Ground-state energy of soft matter in 3 dimensions with the flat-topped repulsion exp(−(r/1.35)⁸)

Identical classical particles lie in 3 dimensions at mean density 1, with the pair energy v(r) = exp(−(r/1.35)⁸). They may coincide. Bound e₀, the infimum of the energy per particle e over all periodic configurations, with any cell and any number of particles in it.

Bounds are rounded outwards (lower ones down, upper ones up). Unless stated otherwise, gaps come from the printed bounds.

Poisson summation gives, for any smooth and rapidly falling radial h,
e = [ĥ(0) − h(0)]/2 + ½ Σ n (v − h)(r) + ½ Σ m ĥ(k),
where n is the mean number of partners at distance r, m ≥ 0 is the Bragg intensity at |k| > 0 (1 for each reciprocal vector of a lattice), and transforms use exp(−2πik·x). The first term is Cohn and Kumar's bound if h ≤ v and ĥ ≥ 0. Numerically v̂(0) = 9.161, and v̂ dips to −0.59 at k = 0.69, so h = v isn't allowed. The bcc crystal has its first Bragg shell at 1.122, and putting that at the dip would take (1.122/0.69)³ = 4.3 particles per site.

The best trial crystal from a wider scan, and four of its rivals, with each pair on a site costing v(0) = 1. Both v and e use the unrounded r, and e covers all shells, with the tail bounded.
crystal | per site | first three r (n) on other sites | v(r) | e, at most
fcc | 3 | 1.619 (36), 2.289 (18), 2.804 (72) | 0.0139, <10⁻¹², <10⁻¹² | 1.2502
ideal hcp | 3 | 1.619 (36), 2.289 (18), 2.644 (6) | 0.0139, <10⁻¹², <10⁻¹² | 1.2502
bcc | 3 | 1.574 (24), 1.817 (18), 2.57 (36) | 0.0331, 2.09×10⁻⁵, <10⁻¹² | 1.398
fcc | 4 | 1.782 (48), 2.52 (24), 3.086 (96) | 0.000100, <10⁻¹², <10⁻¹² | 1.503
ideal hcp | 4 | 1.782 (48), 2.52 (24), 2.91 (8) | 0.000100, <10⁻¹², <10⁻¹² | 1.503
Thick alternating slabs of two crystals do better: fcc with 4 per site (volume 0.81 per particle, e ≤ 1.6260) and fcc with 3 per site (volume 1.03 per particle, e ≤ 1.1762). The lever rule gives them 3/22 and 19/22 of the particles, so e₀ ≤ 1.2376.

A certificate of degree 3. With x = 0.5πr² and y = πk²/0.5, the transform takes x, x², x³ times e⁻ˣ to 1.5 − y, 3.75 − 5y + y², 13.125 − 26.25y + 10.5y² − y³ times 0.5^(−3/2) e⁻ʸ. So
h = (0.999 + 0.07995x + 0.2138x² − 0.06102x³) e⁻ˣ has
ĥ = 0.5^(−3/2) (1.1197875 + 0.452825y − 0.42691y² + 0.06102y³) e⁻ʸ.
Interval arithmetic proves h ≤ v and ĥ ≥ 0. It's nearly tight at r = 0 (v = 1.000, h = 0.9990), r = 1.66 (v = 0.005373, h = 0.005304) and k = 0.81 (ĥ = 0.00029). With ĥ(0) = 3.1672 it gives e₀ ≥ 1.08.

Higher degrees, verified in the same way, with the best of five widths. Gaps are relative to the upper bound. The shells (uncertified) are the first with a weight over 0.001 in the relaxed optimum, the cheapest n, m ≥ 0 that obey Poisson's formula to that degree. No configuration need have them.
degree | x/πr² | r (n) | k (m) | lower bound | gap | seconds (for that width)
3 | 0.5 | 0 (1.96), 1.663 (43.3) | 0.807 (14.6) | 1.088 | 12% | 0.02
7 | 0.5 | 0 (2.04), 1.657 (41.2), 2.784 (104) | 0.789 (13.5), 1.325 (33.9) | 1.1395 | 7.9% | 0.03
15 | 0.5 | 0 (2.05), 1.656 (40.9), 2.717 (77.2) | 0.787 (13.4), 1.291 (25.3) | 1.1458 | 7.4% | 0.05
27 | 0.6 | 0 (2.05), 1.656 (40.9), 2.713 (75.9) | 0.787 (13.4), 1.29 (24.9) | 1.1460 | 7.4% | 0.1
41 | 1 | 0 (2.05), 1.656 (40.9), 2.714 (75.9) | 0.787 (13.4), 1.29 (24.9) | 1.1460 | 7.4% | 0.1
So 1.1460 ≤ e₀ ≤ 1.2376.

The gap, from unrounded values, shell by shell in the best trial state (within a slab, m is multiplied by its density):
crystal, per site | shell | n or m | share of gap
fcc, 4 | r = 0 | 3 | under 0.1%
fcc, 4 | r = 1.661 | 48 | 0.1%
fcc, 4 | k = 0.737 | 9.88 | 5.5%
fcc, 4 | k = 0.851 | 7.41 | 3.0%
fcc, 3 | r = 0 | 2 | under 0.1%
fcc, 3 | r = 1.635 | 36 | 10.1%
fcc, 3 | k = 0.749 | 7.77 | 14.9%
fcc, 3 | k = 0.865 | 5.83 | 19.6%
The density difference between the slabs, which is intensity near k = 0, supplies 12.3%. Farther shells supply 34.5%.

The last h also proves e₀ ≥ 1.646ρ − 0.5 at every density ρ. If no two particles are closer than r₀, h ≤ v is only needed beyond it, and degree 41 gives e ≥ 1.1594 for r₀ = 0.1, e ≥ 1.2030 for r₀ = 0.2 and e ≥ 1.3265 for r₀ = 0.3. So no configuration that keeps all particles 0.3 apart can reach e₀.